Quantum free energy of two trapped particles with a double-well bond at T = 1/2

With ħ and Boltzmann's constant 1, H = (p_x² + p_y²)/2 + V on the whole plane, and V = (1/2)x² + (1/2)y² − (3/2)(x − y)² + (1/2)(x − y)⁴. Bound F = −T ln Z, where Z = tr e^(−H/T).

Bounds are rounded outwards (lower ones down, upper ones up), and the gaps between them come from the printed numbers, unless stated otherwise.

Expanded, V = (1/2)x⁴ − 2x³y + 3x²y² − 2xy³ + (1/2)y⁴ − x² + 3xy − y².

Take a Gaussian state centred at 0 with covariances [1/2, 1/6; 1/6, 1/2] in position and [3/4, −1/8; −1/8, 3/4] in momentum. By Wick, ⟨x⁴⟩ = 3/4, ⟨x³y⟩ = 1/4, ⟨x²y²⟩ = 11/36, ⟨xy³⟩ = 1/4, ⟨y⁴⟩ = 3/4, ⟨x²⟩ = 1/2, ⟨xy⟩ = 1/6 and ⟨y²⟩ = 1/2, so ⟨H⟩ = 3/4 + 3/8 − 1/2 + 11/12 − 1/2 + 3/8 − 1/2 + 1/2 − 1/2 = 11/12. The covariances' product has eigenvalues (n + ½)² = 7/24, 5/12, and those Bose occupations give the entropy S = Σ[(n + 1)ln(n + 1) − n ln n] ≈ 0.6058. Any state has ⟨H⟩ − TS ≥ F (Gibbs–Bogoliubov), so F ≤ 0.6138.

Oscillator states |n,m⟩ of frequencies 3/2 and 3/2 have ⟨H⟩ = (1/3)n² + (4/3)nm + (1/3)m² + (13/12)n + (13/12)m + 3/4, whose lowest values are 0.750, 2.167, 2.167, 4.250, 4.250, 4.917. By Peierls's inequality their Boltzmann factors sum to at most Z, so all those with n, m ≤ 17 together give F ≤ 0.6935.

From below, V = (1/2)x² + (1/2)y² − 9/8 + P with P = (1/2)(x² − 2xy + y² − 3/2)² ≥ 0. Dropping P lowers every level, and leaves a harmonic well with floor −9/8 and ω² = 1, 1. The floor plus Σ T ln(2 sinh(ω/2T)), about −1.12500 + 0.42729 + 0.42729, gives F ≥ −0.2705.

Golden–Thompson, tr e^(A+B) ≤ tr e^A e^B, puts F above its classical value: Z ≤ (T/2π) ∫e^(−V/T). The first factor is 0.07958, and interval arithmetic puts the integral at most 10.744, so F ≥ 0.0783.

Jensen's inequality for paths about their centroid (Feynman–Hibbs) smears V with variance 1/(12T) = 1/6 into (1/2)x⁴ − 2x³y + 3x²y² − 2xy³ + (1/2)y⁴ + xy − 1/6. The same formula then bounds Z from below, with an integral of at least 3.825, so F ≤ 0.5948.

Another split, picked for its gap in a larger basis, is V = 2x² − 3xy + 2y² − 9/2 + P with P = (1/2)(x² − 2xy + y² − 3)². Now keep P, and let Π project on the harmonic well's states of few quanta. The levels of ΠHΠ bound F from above. Replacing P by the smaller PΠ(ΠPΠ)⁻¹ΠP (Bazley–Fox) bounds it from below, and changes only finitely many harmonic levels, so the rest sum exactly. Gaps are relative to the estimated mean energy above V's minimum, Δ ≈ 1.65.
quanta | states | F ≥ | F ≤ | gap/Δ | time
1 | 3 | −0.816 | 0.804 | 98% | <0.01 s
2 | 6 | −0.007 | 0.560 | 34% | <0.01 s
4 | 15 | 0.485 | 0.517 | 1.9% | <0.01 s
6 | 28 | 0.5042 | 0.5070 | 0.17% | <0.01 s
8 | 45 | 0.50495 | 0.50544 | 0.030% | <0.01 s
12 | 91 | 0.505047 | 0.505065 | 0.0011% | 0.02 s
16 | 153 | 0.5050504 | 0.5050513 | 5.5×10⁻⁵% | 0.06 s
With 28 states the first levels lie in [0.616, 0.618], [1.616, 1.623], [1.874, 1.879], [2.616, 2.623], [2.874, 2.879], [3.61, 3.63]. With the first split, 45 states would leave an unrounded gap of 2.7% of Δ. That split's harmonic bound beats the first row's lower bound.

These are the bounds on F over a range of temperatures, with each simple method's parameters chosen anew.
T | harmonic: F ≥ | classical: F ≥ | 153 states | Gaussian: F ≤ | Peierls: F ≤ | Hibbs: F ≤
1 | −1.013 | −0.405 | [−0.113, −0.112] | 0.064 | 0.269 | −0.080
1/2 | −0.271 | 0.078 | [0.505, 0.506] | 0.614 | 0.694 | 0.595
1/4 | −0.109 | 0.004 | [0.610, 0.611] | 0.703 | 0.749 | 0.857
1/8 | −0.093 | −0.209 | [0.616, 0.617] | 0.707 | 0.750 | 2.004